Weighted cluster bounds for the extended Hubbard model of poly(azomethine 2,5-thiazolylene)

An infinite chain of C4H2N2S units is modelled by one π orbital on each of the sites A, C, E, F (carbon); B, D (imine nitrogen); G (sulfur). Each cell's bonds, with the far end's cell offset in brackets, are of eight types:
  α: A–B, with t = 2.6
  β: C–D, with t = 2.6
  γ: E–F, with t = 2.6
  δ: B–C, with t = 2.2
  ζ: D–E, with t = 2.2
  θ: F–A(1), with t = 2.2
  ι: C–G, with t = 1.7
  ν: F–G, with t = 1.7
Coordination numbers are 2 for A, B, D, E and G, and 3 for C and F.

  H = Σ_bonds [−t T_ij + V q_i q_j] + Σ_sites [(U/2) q_i² + ε q_i],

with T_ij = Σ_σ (c†_iσ c_jσ + h.c.) and q_i = n_i − Z_i. Here V = 5 and U = 11; ε = 0, Z = 1 on A, C, E and F; ε = −1.2, Z = 1 on B and D; ε = 0, Z = 2 on G. Energies are in eV. There are n = 15/14 electrons per site, or 15/2 per cell (the neutral chain has 8 per cell, so it is doped), and e is the ground-state energy per site. How well do clusters of 2 to 7 sites bound e from below?

Bounds are rounded outwards (lower ones down, upper ones up), and levels are rounded down unless marked “about”. Unless stated otherwise, gaps and percentages come from the printed numbers.

Single bonds. Sharing each site's terms equally among its bonds writes H − μ Σ q_i, with μ = −2.6, as a sum of two-site operators h.
  α, 1 per cell (1 = A, 2 = B): h = −2.6 T_12 + 5 q_1 q_2 + 2.75(q_1² + q_2²) + 1.3 q_1 + 0.7 q_2. Its lowest level, with two electrons, is −4.9874.
  β, 1 per cell (1 = C, 2 = D): h = −2.6 T_12 + 5 q_1 q_2 + (11/6) q_1² + 2.75 q_2² + (13/15) q_1 + 0.7 q_2. Its lowest level, with two electrons, is −5.4154.
  γ, 1 per cell (1 = E, 2 = F): h = −2.6 T_12 + 5 q_1 q_2 + 2.75 q_1² + (11/6) q_2² + 1.3 q_1 + (13/15) q_2. Its lowest level, with two electrons, is −5.4321.
  δ, 1 per cell (1 = B, 2 = C): h = −2.2 T_12 + 5 q_1 q_2 + 2.75 q_1² + (11/6) q_2² + 0.7 q_1 + (13/15) q_2. Its lowest level, with two electrons, is −4.6168.
  ζ, 1 per cell (1 = D, 2 = E): h = −2.2 T_12 + 5 q_1 q_2 + 2.75(q_1² + q_2²) + 0.7 q_1 + 1.3 q_2. Its lowest level, with two electrons, is −4.1935.
  θ, 1 per cell (1 = F, 2 = A): h = −2.2 T_12 + 5 q_1 q_2 + (11/6) q_1² + 2.75 q_2² + (13/15) q_1 + 1.3 q_2. Its lowest level, with two electrons, is −4.6367.
  ι, 1 per cell (1 = C, 2 = G): h = −1.7 T_12 + 5 q_1 q_2 + (11/6) q_1² + 2.75 q_2² + (13/15) q_1 + 1.3 q_2. Its lowest level, with three electrons, is −0.425 − 0.425√17 ≥ −2.1774.
  ν, 1 per cell (1 = F, 2 = G): the same h as ι.
A cell has ⟨Σ q_i⟩ = −0.5, so e ≥ [−4.9874 − 5.4154 − 5.4321 − 4.6168 − 4.1935 − 4.6367 − 2.1774 − 2.1774 + 2.6 × 0.5]/7 ≥ −4.6196.

Upper bounds come from trial states. Uncorrelated sites, filled at random so as to minimize just the on-site terms, have energy about 0.4217. A Hartree–Fock state (local spins up to 0.18, a net spin of 0.04 per site) gives e ≤ −1.3402. Matrix-product states of bond dimension 16, 40 and 100 give e ≤ −1.5877, −1.6121 and −1.6164. A gap is the distance from a lower bound to −1.6164, relative to the energy 0.4217 + 1.6164 = 2.0381 gained over the uncorrelated sites.

Anderson's clusters. Averaging a ground state over the lattice's symmetries keeps its energy and gives equivalent terms equal means. So if a cluster operator h has the same total coefficient, for each type of term, as one cell of H − μ Σ q_i, then 7e + 0.5μ = ⟨h⟩, which is at least the lowest level λ of h over all sectors of particle number and Sᶻ. Each bound has its own best μ, and a cluster's means refer to a mixture of the lowest states of h with the right density. Several clusters (I, II, …) may share h, and then their λ add. In equal sharing, each of them counts once for every symmetric copy that it has per cell. The table gives the lower bound on e when each total is shared equally, and when the shares are optimized. Sites are named by position, so B1 is site B of cell 1.
row | sites | shape | bonds | largest sector | equal weights | optimized | gap | seconds
(a) | C0 D0 E0; E0 F0 A1; A0 B0 C0; C0 F0 G0 | path; path; path; path | 1β 1ζ; 1γ 1θ; 1α 1δ; 1ι 1ν | 9 | −2.6722 | −2.4952 | 43% | 0.5
(b) | B0 C0 D0 G0; E0 F0 G0 A1; C0 D0 E0 F0; F0 A1 B1 C1 | star; star; path; path | 1β 1δ 1ι; 1γ 1θ 1ν; 1β 1γ 1ζ; 1α 1δ 1θ | 36 | −2.4720 | −2.1164 | 25% | 1
(c) | C0 D0 E0 F0 G0; E0 F0 A1 B1 C1; A0 B0 C0 D0 G0 | 5-ring; path; tree | 1β 1γ 1ζ 1ι 1ν; 1α 1γ 1δ 1θ; 1α 1β 1δ 1ι | 100 | −2.4342 | −1.9682 | 17% | 2
(d) | B0 C0 D0 E0 F0 G0; E0 F0 G0 A1 B1 C1 | 5-ring, one dangling site; tree | 1β 1γ 1δ 1ζ 1ι 1ν; 1α 1γ 1δ 1θ 1ν | 400 | −2.0689 | −1.8184 | 9.9% | 2
(e) | B0 C0 D0 E0 F0 G0 A1; C0 D0 E0 F0 A1 B1 C1 | 5-ring, two dangling sites; path | 1β 1γ 1δ 1ζ 1θ 1ι 1ν; 1α 1β 1γ 1δ 1ζ 1θ | 1225 | −2.1479 | −1.8087 | 9.4% | 8
(f) | B0 C0 D0 E0 F0 G0 A1; D0 E0 F0 G0 A1 B1 C1 | 5-ring, two dangling sites; tree | 1β 1γ 1δ 1ζ 1θ 1ι 1ν; 1α 1γ 1δ 1ζ 1θ 1ν | 1225 | −2.1924 | −1.7835 | 8.2% | 6
With equal weights (e) and (f) each lose to some smaller cluster. Optimized, (c) with 5 sites beats every equal-weight row.

Number the sites as listed, from 1. Row (a) has bonds β 12, ζ 23 in I, γ 12, θ 23 in II, α 12, δ 23 in III and ι 13, ν 23 in IV. In its certificate, at μ = −1.77, h is the sum over rows of the coefficient times the average of the operators.
operators | equal share | mean at equal shares (uncertified) | optimized coefficient, rounded
q_i² on A, total 5.5:
  II: q_3² | 1/2 | 0.23 | 2.63
  III: q_1² | 1/2 | 0.70 | 2.87
q_i² on C, total 5.5:
  I: q_1² | 1/3 | 0.42 | 2.3
  III: q_3² | 1/3 | 0.81 | 1.26
  IV: q_1² | 1/3 | 0.42 | 1.94
q_i² on E, total 5.5:
  I: q_3² | 1/2 | 0.31 | 1.6
  II: q_1² | 1/2 | 0.35 | 3.9
q_i² on F, total 5.5:
  II: q_2² | 1/2 | 0.50 | 4.16
  IV: q_2² | 1/2 | 0.29 | 1.34
q_i on A, total 1.77:
  II: q_3 | 1/2 | 0.00 | 0.74
  III: q_1 | 1/2 | −0.67 | 1.03
q_i on C, total 1.77:
  I: q_1 | 1/3 | −0.19 | −0.3
  III: q_3 | 1/3 | −0.79 | −0.17
  IV: q_1 | 1/3 | 0.38 | 2.24
q_i on E, total 1.77:
  I: q_3 | 1/2 | −0.19 | 0.82
  II: q_1 | 1/2 | 0.00 | 0.95
q_i on F, total 1.77:
  II: q_2 | 1/2 | 0.00 | −0.17
  IV: q_2 | 1/2 | 0.22 | 1.94
The terms that leave no choice add −2.6 T_12 − 2.2 T_23 + 5.5 q_2² + 5 q_1 q_2 + 5 q_2 q_3 + 0.57 q_2 on I; −2.6 T_12 − 2.2 T_23 + 5 q_1 q_2 + 5 q_2 q_3 on II; −2.6 T_12 − 2.2 T_23 + 5.5 q_2² + 5 q_1 q_2 + 5 q_2 q_3 + 0.57 q_2 on III; −1.7 T_13 − 1.7 T_23 + 5.5 q_3² + 5 q_1 q_3 + 5 q_2 q_3 + 1.77 q_3 on IV.
With 0, 1, 2, … electrons the lowest levels are about 18.31, 2.13, −5.368, −5.368, −4.96, 3.27, 20.49 on I; 19.17, 3.43, −5.268, −5.265, −2.88, 6.43, 22.21 on II; 18.20, 2.05, −5.307, −5.307, −4.80, 3.75, 21.06 on III; 37.56, 12.46, −2.08, −2.414, −2.410, −0.27, 7.46 on IV. The proved minima give e ≥ [−5.3680 − 5.2677 − 5.3073 − 2.4141 + 1.77 × 0.5]/7 ≥ −2.4961. A separate certificate, not shown, has less rounded coefficients, and its own minima over all particle numbers give −2.4952. Equal weights let ⟨q_1⟩ in IV exceed ⟨q_3⟩ in III by 1.17, and the optimum brings both to about 0.06.

Reweighting (a) gains 0.1770, or 17% of its gap at equal weights. By the unrounded bounds of separate runs, reweighting only q_i gives 72% of that gain and only q_i² gives 27%.

The gap 0.8788 of (a) splits among the terms of H by the difference of their uncertified means:
term | coefficient per site | mean in the bound | in the best trial state | part of the gap
T_ij on β bonds | −13/35 | 1.46510 | 1.21219 | 0.094
T_ij on γ bonds | −13/35 | 1.37691 | 1.19345 | 0.068
T_ij on δ bonds | −11/35 | 1.37086 | 0.86347 | 0.159
T_ij on ζ bonds | −11/35 | 1.25179 | 1.09756 | 0.048
T_ij on θ bonds | −11/35 | 1.28659 | 0.88417 | 0.126
T_ij on ι bonds | −17/70 | 1.13683 | 0.73567 | 0.097
T_ij on ν bonds | −17/70 | 1.12035 | 0.59777 | 0.127
q_i² on A | 11/14 | 0.27425 | 0.43060 | 0.123
q_i² on B | 11/14 | 0.43197 | 0.38315 | −0.038
q_i² on C | 11/14 | 0.31327 | 0.44400 | 0.103
q_i² on D | 11/14 | 0.43106 | 0.39221 | −0.031
q_i² on E | 11/14 | 0.27457 | 0.41949 | 0.114
q_i² on F | 11/14 | 0.44059 | 0.40762 | −0.026
q_i² on G | 11/14 | 0.59031 | 0.23242 | −0.281
q_i q_j on α bonds | 5/7 | −0.20677 | −0.27029 | −0.045
q_i q_j on δ bonds | 5/7 | −0.24188 | −0.18918 | 0.038
q_i q_j on ζ bonds | 5/7 | −0.19901 | −0.22292 | −0.017
q_i q_j on θ bonds | 5/7 | −0.22805 | −0.19510 | 0.024
q_i q_j on ι bonds | 5/7 | −0.21706 | −0.05964 | 0.112
q_i q_j on ν bonds | 5/7 | −0.29335 | −0.10878 | 0.132
q_i on B | −6/35 | −0.01637 | 0.11760 | −0.023
q_i on D | −6/35 | −0.01716 | 0.14317 | −0.027
Three smaller terms, not listed, make up 0.002.

Result: −1.7835 ≤ e ≤ −1.6164 eV, a gap of 8.2%. The lower bound comes from row (f), by a separate certificate that is not shown. The best mean-field energy found, −1.3402, is too high by 0.2762 to 0.4433.